Weighted cluster bounds for the t–Jz model on a chain with four-rings and four sites per cell at n = 1/4

Spin-½ electrons move on an infinite one-dimensional lattice with sites A, B, C and D in each cell, and the operators c are projected so that no site is doubly occupied. Each cell's bonds, with the far end's cell offset in brackets, are of three types:
  α: A–B, A–B(1)
  β: A–C, A–C(1)
  γ: B–D
Coordination numbers are 4 for A, 3 for B, 2 for C, and 1 for D.

  H = Σ_bonds [−t T_ij + Jz(Sᶻ_i Sᶻ_j − (1/4) n_i n_j)],

with T_ij = Σ_σ (c†_iσ c_jσ + h.c.), n_i = n_i↑ + n_i↓ and S_i the spin at i. Here t = 1 and Jz = 0.4. There are n = 1/4 electrons per site, or 1 per cell, with any magnetization, and e is the ground-state energy per site. How well do clusters of 2 to 9 sites bound e from below?

Bounds are rounded outwards (lower ones down, upper ones up), and levels are rounded down unless marked “about”; a tiny safety margin can shift even round values. Unless stated otherwise, gaps and percentages come from the printed numbers.

Single bonds. Sharing each site's terms equally among its bonds writes H − μ Σ n_i, with μ = −2.8, as a sum of two-site operators h.
  α, 2 per cell (1 = A, 2 = B): h = −T_12 + 0.4 Sᶻ_1 Sᶻ_2 − 0.1 n_1 n_2 + 0.7 n_1 + (14/15) n_2. With N = 0 to 2 electrons the lowest levels are 0, −0.1902 and 43/30.
  β, 2 per cell (1 = A, 2 = C): h = −T_12 + 0.4 Sᶻ_1 Sᶻ_2 − 0.1 n_1 n_2 + 0.7 n_1 + 1.4 n_2. The levels are 0, 1.05 − 0.05√449 ≥ −0.0095 and 1.9.
  γ, 1 per cell (1 = B, 2 = D): h = −T_12 + 0.4 Sᶻ_1 Sᶻ_2 − 0.1 n_1 n_2 + (14/15) n_1 + 2.8 n_2. The levels are 0, 28/15 − (1/15)√421 ≥ 0.4987 and 53/15.
A cell has ⟨Σ n_i⟩ = 1, so e ≥ [2 × (−0.1902) + 2 × (−0.0095) + 0 − 2.8]/4 ≥ −0.7999.

Upper bounds come from trial states. Uncorrelated sites, filled at random, have energy −1/128. A Fermi sea with one fixed spin direction on each site (a net spin of 0.12 per site) gives e ≤ −0.5154. Matrix-product states of bond dimension 16, 40 and 100 give e ≤ −0.5564, −0.5585 and −0.5588. A gap is the distance from a lower bound to −0.5588, relative to the energy −1/128 + 0.5588 ≈ 0.5510 gained over the uncorrelated sites.

Anderson's clusters. Averaging a ground state over the lattice's symmetries keeps its energy and gives equivalent terms equal means. So if a cluster operator h has the same total coefficient, for each type of term, as one cell of H − μ Σ n_i, then 4e − μ = ⟨h⟩, which is at least the lowest level λ of h over all sectors of particle number and Sᶻ. Each bound has its own best μ, and a cluster's means refer to a mixture of the lowest states of h with the right density. Several clusters (I, II, …) may share h, and then their λ add. In equal sharing, each of them counts once for every symmetric copy that it has per cell. The table gives the lower bound on e when each total is shared equally, and when the shares are optimized. Sites are named by position, so B1 is site B of cell 1.
row | sites | shape | bonds | largest sector | equal weights | optimized | gap | seconds
(a) | A0 B0 C0; A0 B0 D0 | path; path | 1α 1β; 1α 1γ | 6 | −0.7675 | −0.7303 | 31% | 0.1
(b) | A0 B0 D0; A0 A1 C1 | path; path | 1α 1γ; 2β | 6 | −0.7370 | −0.7233 | 30% | 0.1
(c) | A0 B0 C0 D0 | path | 1α 1β 1γ | 12 | −0.7303 | −0.7303 | 31% | <0.1
(d) | A0 A1 B1 C1 D1 | 4-ring, one dangling site | 2α 2β 1γ | 30 | −0.6258 | −0.6258 | 12% | <0.1
(e) | A0 B0 A1 B1 C1 D1 | 4-ring, two dangling sites | 3α 2β 1γ | 90 | −0.6365 | −0.6165 | 10% | 0.2
(f) | A0 C0 A1 B1 C1 D1 | 4-ring, two dangling sites | 2α 3β 1γ | 90 | −0.6250 | −0.6164 | 10% | 0.2
(g) | A0 B0 C0 A1 B1 C1 D1 | 4-ring, three dangling sites | 3α 3β 1γ | 210 | −0.6477 | −0.6095 | 9.2% | 0.6
(h) | A0 A1 B1 C1 D1 A2 B2 C2 | two 4-rings, one dangling site | 4α 4β 1γ | 560 | −0.6119 | −0.5927 | 6.2% | 2
(i) | A0 A1 B1 C1 D1 A2 B2 C2 D2 | two 4-rings, two dangling sites | 4α 4β 2γ | 1680 | −0.5969 | −0.5856 | 4.9% | 3
With equal weights (e) and (g) each lose to some smaller cluster. Optimized, (h) with 8 sites beats every equal-weight row.

Number the sites as listed, from 1. Row (a) has bonds α 12, β 13 in I and α 12, γ 23 in II. Its optimized weights, at μ = −2.92, round to
  h on I = −0.91 T_12 − 2 T_13 + 0.4 Sᶻ_1 Sᶻ_2 + 0.8 Sᶻ_1 Sᶻ_3 − 0.1 n_1 n_2 − 0.2 n_1 n_3 + 2.07 n_1 + 1.17 n_2 + 2.92 n_3.
  h on II = −1.09 T_12 − T_23 + 0.4 Sᶻ_1 Sᶻ_2 + 0.4 Sᶻ_2 Sᶻ_3 − 0.1 n_1 n_2 − 0.1 n_2 n_3 + 0.85 n_1 + 1.75 n_2 + 2.92 n_3.
With 0, 1, 2, … electrons the lowest levels are about 0.000, −0.004, 1.40, 5.56 on I; 0.000, 0.004, 1.76, 5.12 on II. The proved minima give e ≥ [−0.0037 − 0.0001 − 2.92]/4 ≥ −0.7310. A separate certificate, not shown, has less rounded coefficients, and its own minima over all particle numbers give −0.7303.

Row (b) has bonds α 12, γ 23 in I and β 13 23 in II. Its optimized weights, at μ = −2.54, round to
  h on I = −2 T_12 − T_23 + 0.8 Sᶻ_1 Sᶻ_2 + 0.4 Sᶻ_2 Sᶻ_3 − 0.2 n_1 n_2 − 0.1 n_2 n_3 + 1.86 n_1 + 2.54 n_2 + 2.54 n_3.
  h on II = −2(T_13 + T_23)/2 + 0.8(Sᶻ_1 Sᶻ_3 + Sᶻ_2 Sᶻ_3)/2 − 0.2(n_1 n_3 + n_2 n_3)/2 + 0.68(n_1 + n_2)/2 + 2.54 n_3.
The levels are about 0.000, −0.002, 2.28, 6.34 on I; 0.00, −0.352, −0.05, 2.82 on II. The proved minima give e ≥ [−0.0019 − 0.3517 − 2.54]/4 = −0.7234. A separate certificate with less rounded coefficients gives −0.7233.

Row (e) has bonds α 12 14 34, β 15 35, γ 46. Its optimized weights, at μ = −1.75, round to
  h = −0.67 T_12 − 1.02 T_14 − 0.31 T_34 − 1.01 T_15 − 0.99 T_35 − T_46 + 0.36 Sᶻ_1 Sᶻ_2 + 0.35 Sᶻ_1 Sᶻ_4 + 0.09 Sᶻ_3 Sᶻ_4 + 0.3 Sᶻ_1 Sᶻ_5 + 0.5 Sᶻ_3 Sᶻ_5 + 0.4 Sᶻ_4 Sᶻ_6 − 0.42 n_1 n_2 − 0.4 n_1 n_4 + 0.62 n_3 n_4 + 0.32 n_1 n_5 − 0.52 n_3 n_5 − 0.1 n_4 n_6 + 1.24 n_1 + 0.51 n_3 + 0.55 n_2 + 1.2 n_4 + 1.75 n_5 + 1.75 n_6.
The levels are about 0.00, −0.715, −0.716, −0.19, 1.00, 3.22, 6.00. The proved minimum gives e ≥ [−0.7162 − 1.75]/4 ≥ −0.6166. A separate certificate with less rounded coefficients gives −0.6165.

Row (i) has bonds α 13 23 27 67, β 14 24 28 68, γ 35 79. In its certificate, at μ = −1.22, h is the sum over rows of the coefficient times the average of the operators.
operators | equal share | mean at equal shares (uncertified) | optimized coefficient, rounded
T_ij on α bonds, total −2:
  T_13, T_67 | 1/2 | 0.57 | −0.5
  T_23, T_27 | 1/2 | 0.50 | −1.5
T_ij on β bonds, total −2:
  T_14, T_68 | 1/2 | 0.49 | −0.69
  T_24, T_28 | 1/2 | 0.48 | −1.31
Sᶻ_i Sᶻ_j on α bonds, total 0.8:
  Sᶻ_1 Sᶻ_3, Sᶻ_6 Sᶻ_7 | 1/2 | −0.01 | 0.34
  Sᶻ_2 Sᶻ_3, Sᶻ_2 Sᶻ_7 | 1/2 | −0.02 | 0.46
n_i n_j on α bonds, total −0.2:
  n_1 n_3, n_6 n_7 | 1/2 | 0.04 | 0.09
  n_2 n_3, n_2 n_7 | 1/2 | 0.09 | −0.29
Sᶻ_i Sᶻ_j on β bonds, total 0.8:
  Sᶻ_1 Sᶻ_4, Sᶻ_6 Sᶻ_8 | 1/2 | −0.01 | 0.74
  Sᶻ_2 Sᶻ_4, Sᶻ_2 Sᶻ_8 | 1/2 | −0.01 | 0.06
n_i n_j on β bonds, total −0.2:
  n_1 n_4, n_6 n_8 | 1/2 | 0.03 | −0.25
  n_2 n_4, n_2 n_8 | 1/2 | 0.06 | 0.05
n_i on A, total 1.22:
  n_1, n_6 | 2/3 | 0.33 | 0.27
  n_2 | 1/3 | 0.43 | 0.95
The terms that leave no choice add −(T_35 + T_79)/2 + 0.4(Sᶻ_3 Sᶻ_5 + Sᶻ_7 Sᶻ_9)/2 − 0.1(n_3 n_5 + n_7 n_9)/2 + 1.22(n_3 + n_7)/2 + 1.22(n_4 + n_8)/2 + 1.22(n_5 + n_9)/2.
The levels are about 0.00, −0.81, −1.123, −1.122, −0.95, −0.49, 0.06, 0.97, 1.96, 3.88. The proved minimum gives e ≥ [−1.1228 − 1.22]/4 = −0.5857. A separate certificate with less rounded coefficients gives −0.5856. Equal weights let ⟨n_2⟩ exceed ⟨n_1⟩ by 0.10, and the optimum brings both to about 0.38.

Reweighting (i) gains 0.0113, or 30% of its gap at equal weights. By the unrounded bounds of separate runs, reweighting only n_i n_j gives 70% of that gain, only Sᶻ_i Sᶻ_j gives 32%, only n_i gives 18% and only T_ij gives 13%. Reweighting all but n_i n_j gives over 99%, all but Sᶻ_i Sᶻ_j gives over 99%, all but n_i gives 90% and all but T_ij gives 81%.

The gap 0.0268 of (i) splits among the terms of H by the difference of their uncertified means:
term | coefficient per site | mean in the bound | in the best trial state | part of the gap
T_ij on α bonds | −0.5 | 0.524 | 0.495 | 0.015
T_ij on β bonds | −0.5 | 0.475 | 0.447 | 0.014
T_ij on γ bonds | −0.25 | 0.305 | 0.312 | −0.002
Six smaller terms, not listed, make up −0.00006.

Result: −0.5856 ≤ e ≤ −0.5588, a gap of 4.9%. The lower bound comes from the separate certificate for row (i). The best mean-field energy found, −0.5154, is too high by 0.0434 to 0.0702.